Certified correlations of the spin-½ Heisenberg two-leg ladder

Each cell n ∈ ℤ has spins aₙ and bₙ of length ½ (ħ = 1), and

H = Σₙ [aₙ·aₙ₊₁ + bₙ·bₙ₊₁ + aₙ·bₙ].

Bound the mean of O = aₙ·aₙ₊₂, averaged over n, in every ground state, and then other correlations.

Bounds, including those on probabilities, are rounded outwards (lower ones down, upper ones up). Widths and probabilities come from the printed bounds.

The spectrum of O runs from −0.75 to 0.25. A matrix-product state of bond dimension χ = 48 has energy at most U = −1.156 per cell. A ground state of H is a trial state for H + tΣₙO, so if that operator's energy is at least L(t), then t⟨O⟩ ≥ L(t) − U.

For t = 0.5, that operator is the sum of the translates of

K = 0.2 a₁·a₂ + 0.48 a₂·a₃ + 0.32 a₃·a₄ + 0.46 b₁·b₂ + 0.54 b₂·b₃ + 0.02 a₁·b₁ + 0.62 a₂·b₂ + 0.36 a₃·b₃ + 0.32 a₁·a₃ + 0.18 a₂·a₄.

The sectors of K begin at −1.139 for total spin ½, −1.135 for 3/2, −0.380 for 5/2 and 0.875 for 7/2. So ⟨O⟩ ≥ (−1.139 + 1.156)/0.5 ≥ 0.034.

Averaged over translations, any state's density matrix on the consecutive sites b₁, a₂, b₂, a₃, b₃, a₄, b₄, a₅, b₅, a₆ (written b₁…a₆) has equal marginals on its first and last eight spins. Minimizing the energy over all such matrices, at round values of t picked with hindsight from the optimization below, gives:

t | L(t) | ⟨O⟩
−2 | −1.605 | ≤ 0.225
−1 | −1.374 | ≤ 0.218
−0.5 | −1.266 | ≤ 0.220
0.2 | −1.1371 | ≥ 0.094
0.5 | −1.103 | ≥ 0.106
1 | −1.102 | ≥ 0.054

With t optimized for each side, and shown rounded, the interval closes as follows. Each row rests on separate certificates, which are not printed. At infinite t, H drops out, which leaves a bound on O alone, such as an end of its spectrum. Widths are fractions of the operator's spectral range.

best cluster tried of each length, by L(0) | L(0) | best t (lower, upper) | ⟨O⟩ | width | time
a₁…a₃ | −1.363 | 0.603, −∞ | −0.098 to 0.25 | 35% | 0.06 s
b₁…a₄ | −1.217 | 0.48, −∞ | 0.061 to 0.25 | 19% | 0.09 s
a₁…a₄ | −1.206 | 0.49, −∞ | 0.090 to 0.25 | 16% | 0.1 s
a₁…b₄ | −1.206 | 0.48, −∞ | 0.093 to 0.25 | 16% | 0.2 s
a₁…a₅ | −1.179 | 0.44, −1.35 | 0.106 to 0.232 | 13% | 0.3 s
b₁…a₆ | −1.169 | 0.377, −0.73 | 0.110 to 0.217 | 11% | 1 s

Without any U, b₁…a₆ allows −0.501 to 0.25; with U = −0.74999 (χ = 1), −0.338 to 0.25; with U = −0.979 (χ = 2), −0.123 to 0.25; with U = −1.127 (χ = 4), 0.051 to 0.239.

The same method bounds other means. The last two columns, from the density matrix that gives L(0) and from the trial state, are uncertified.

operator | spectral range | proved on b₁…a₆ | width | at L(0) | trial state
aₙ·aₙ₊₁ | 1 | −0.409 to −0.317 | 9.2% | −0.368 | −0.350
aₙ·bₙ | 1 | −0.521 to −0.340 | 18% | −0.433 | −0.456
bₙ·aₙ₊₁ | 1 | 0.186 to 0.238 | 5.2% | 0.218 | 0.212
bₙ·aₙ₊₂ | 1 | −0.244 to −0.098 | 15% | −0.173 | −0.142
aₙ·aₙ₊₂ | 1 | 0.110 to 0.217 | 11% | 0.172 | 0.141
bₙ·aₙ₊₃ | 1 | 0.058 to 0.196 | 14% | 0.146 | 0.085
aₙ·aₙ₊₃ | 1 | −0.257 to −0.061 | 20% | −0.164 | −0.091
bₙ·aₙ₊₄ | 1 | −0.244 to −0.017 | 23% | −0.175 | −0.057
aₙ·aₙ₊₄ | 1 | 0.009 to 0.223 | 21% | 0.178 | 0.056

These averages over n have consequences. The spins aₙ and aₙ₊₁ are entangled for at least some n, as −0.317 < −0.25, the limit for separable states, and form a singlet with mean probability 56.7 to 65.9%. The spins aₙ and bₙ are entangled for at least some n, as −0.34 < −0.25, and form a singlet with mean probability 59.0 to 77.1%.